14 spin-polarized electrons on Haldane's sphere at 2l = 20 with Coulomb repulsion in the n = 2 level

N = 14 spin-polarized electrons share the 21 orbitals of one Landau level on a sphere, a finite shell with l = 10. That is one flux quantum below the value 2l = (3/2) N of the conjugate Laughlin ν = 2/3 state. With n_m the number of pairs of angular momentum 2l − m (m odd), and Haldane's pseudopotentials V_m as coefficients,
H = 0.4449 n₁ + 0.4084 n₃ + 0.3496 n₅ + 0.2828 n₇ + 0.2506 n₉ + 0.2312 n₁₁ + 0.2184 n₁₃ + 0.2101 n₁₅ + 0.2048 n₁₇ + 0.2021 n₁₉.
These are the rounded values for 1/r (in units of e²/εℓ) in the n = 2 Landau level, with r the chord in magnetic lengths ℓ and radius √8. There is no neutralizing background. Bound the ground-state energy E.

Bounds are rounded outwards (lower ones down, upper ones up), and the certificate's constant down. Gaps come from the printed numbers.

The 10 numbers n_m ≥ 0 sum to 91. Spread evenly over the pair states they give 29.424, the mean energy of all 116,280 states. The occupations 111100000111111111100 of the L_z orbitals give E ≤ 29.003. An unrestricted determinant (80 ms) gives E ≤ 28.973. The best vector in 3,370 occupation states (0.4 s) gives E ≤ 28.903. Gaps to the best upper bound are given as shares of the 0.521 gained below that mean.

Minimizing ⟨H⟩ over mean n_m, under conditions that every state obeys, bounds E from below. The rank-k density multipole has the square G_k = 14 + 2 Σ R_k(m) n_m ≥ 0, where the 6j symbol in R_k(m) = 21(−1)^m{10 10 20−m; 10 10 k} makes it a polynomial in x = (20 − m)(21 − m)/220 − 1: R₁ = x, R₂ = (660 x² + 3 x − 220)/437. The seven holes form h_m = n_m − (1/3) w_m ≥ 0 pairs in a channel of w_m states, so n₁ ≥ 13, n₃ ≥ 35/3, n₅ ≥ 31/3 and so on.
With G₁ alone, the minimum 27.305 has n₁ = 959/99 and n₇ ≈ 81.31, where R₁ ≈ 0.727, −0.173 and G₁ = 0. Dually, with rounded multipliers, every V_m ≥ 0.3139 + 0.1801 R₁, and Σ R_k n_m ≥ −7, so E ≥ 91·0.3139 − 7·0.1801 ≥ 27.304.
With G₁ and G₂ alone, the minimum 27.953 has n₁ ≈ 26.88, n₉ ≈ 62.59 and n₁₉ ≈ 1.53, where R₂ ≈ 0.300, −0.265, 0.973 and G₁ = G₂ = 0. Dually, again with rounded multipliers, every V_m ≥ 0.3217 + 0.1549 R₁ + 0.0348 R₂, so E ≥ 91·0.3217 − 7·0.1897 ≥ 27.946.
With G₁, …, G₄ alone, the minimum 28.002 has n₁ ≈ 25.63, n₇ ≈ 13.05, n₉ ≈ 48.17 and n₁₉ ≈ 4.15, where R₄ ≈ −0.383, 0.287, −0.098, 0.909 and G₁ = G₂ = G₄ = 0.
With G₁, …, G₅ alone, the minimum 28.442 has n₁ ≈ 21.54, n₅ ≈ 11.18, n₇ ≈ 34.50 and n₁₃ ≈ 23.78, where R₅ ≈ −0.471, 0.210, −0.266, 0.420 and G₁ = G₂ = G₅ = 0.
Each row gives the bound, and the multipole that its minimum violates most, both from unrounded n_m.
conditions | E ≥ | gap | worst multipole | time
G_k, k ≤ 1 | 27.305 | 307% | G₂ = −55 | <1 ms
G_k, k ≤ 2 | 27.953 | 182% | G₅ = −51 | <1 ms
G_k, k ≤ 3 | 27.953 | 182% | G₅ = −51 | <1 ms
G_k, k ≤ 4 | 28.002 | 173% | G₅ = −53 | <1 ms
G_k, k ≤ 5 | 28.442 | 88% | G₆ = −34 | <1 ms
G_k, k ≤ 6 | 28.620 | 54% | G₉ = −23 | 1 ms
G_k, k ≤ 8 | 28.620 | 54% | G₉ = −23 | 2 ms
G_k, k ≤ 10 | 28.673 | 44% | G₁₈ = −3.4 | 2 ms
G_k, k ≤ 12 | 28.673 | 44% | G₁₈ = −3.4 | 3 ms
G_k, k ≤ 16 | 28.680 | 43% | all ≥ 0 | 3 ms
all G_k, holes | 28.771 | 25% | all ≥ 0 | 4 ms
Onsager's choice, subtracting the potential's own multipole expansion, gives 27.937 (gap 185%).

A rounded certificate for the full linear program subtracts
0.08395 G₁ + 0.00909 G₂ + 0.01136 G₅ + 0.003 G₁₄ + 0.01393 h₃ + 0.01142 h₅ + 0.00971 h₁₅ + 0.02757 h₁₇ + 0.0421 h₁₉
from H, leaving the constant −1.08105 and pair energies ≥ 0.32803. So E ≥ 91·0.32803 − 1.08105 ≥ 28.769. The best trial state's excess of 0.134 over that sits, by unrounded values, in G₅ (30%), h₅ (19%), G₂ (16%), h₃ (14%), G₁₄ (10%) and h₁₅ (7%), with the other 4% in smaller terms. The unrounded certificate, which isn't printed, proves the stronger 28.771.

For cubic O, O†O + OO† has no three-body part, so it constrains the n_m too. Its positivity for O = a†a†a† (T1: 25 blocks up to 4×4, 30 ms) leaves the bound as it is. Adding O = a†a†a (T2: 29 blocks up to 10×10, 0.1 s) gives 28.844 (gap 11%). In all, 28.844 ≤ E ≤ 28.903, with the lower bound from the run with T2, whose own certificate isn't printed.

The mean n_m at each optimum, and the structure factor from all the unrounded n_m (uncertified):
m | x | spread evenly | linear program | + T1, T2 | best trial
1 | 0.73 | 16.90 | 16.39 | 16.21 | 16.04
3 | 0.39 | 15.17 | 11.67 | 12.20 | 13.02
5 | 0.09 | 13.43 | 10.33 | 12.08 | 12.50
7 | −0.17 | 11.70 | 20.03 | 15.57 | 13.57
9 | −0.40 | 9.97 | 8.52 | 10.76 | 11.41
11 | −0.59 | 8.23 | 9.92 | 10.09 | 9.96
13 | −0.75 | 6.50 | 7.14 | 6.69 | 6.46
15 | −0.86 | 4.77 | 3.67 | 4.08 | 4.60
17 | −0.95 | 3.03 | 2.33 | 2.33 | 2.44
19 | −0.99 | 1.30 | 1.00 | 1.00 | 1.00
G_k/14 for k = 1, …, 12, linear program: 0, 0, 1.10, 0.44, 0, 0.07, 0.60, 0.76, 0.06, 0.16, 0.87, 0.87.
+ T1, T2: 0.00, 0.07, 1.01, 0.32, 0.15, 0.26, 0.43, 0.54, 0.33, 0.34, 0.60, 0.61.
Best trial: 0.001, 0.16, 0.88, 0.27, 0.25, 0.36, 0.40, 0.42, 0.41, 0.39, 0.47, 0.52.

Adding ⟨H⟩ ≤ 28.903 and extremizing each quantity proves that every ground state has 14.90 ≤ ⟨n₁⟩ ≤ 17.46, 11.66 ≤ ⟨n₃⟩ ≤ 15.14, 9.43 ≤ ⟨G₃⟩ ≤ 14.52 and G₁ ≤ 0.730. As L(L + 1) = 110 G₁, its angular momentum is L ≤ 8, out of a possible 49.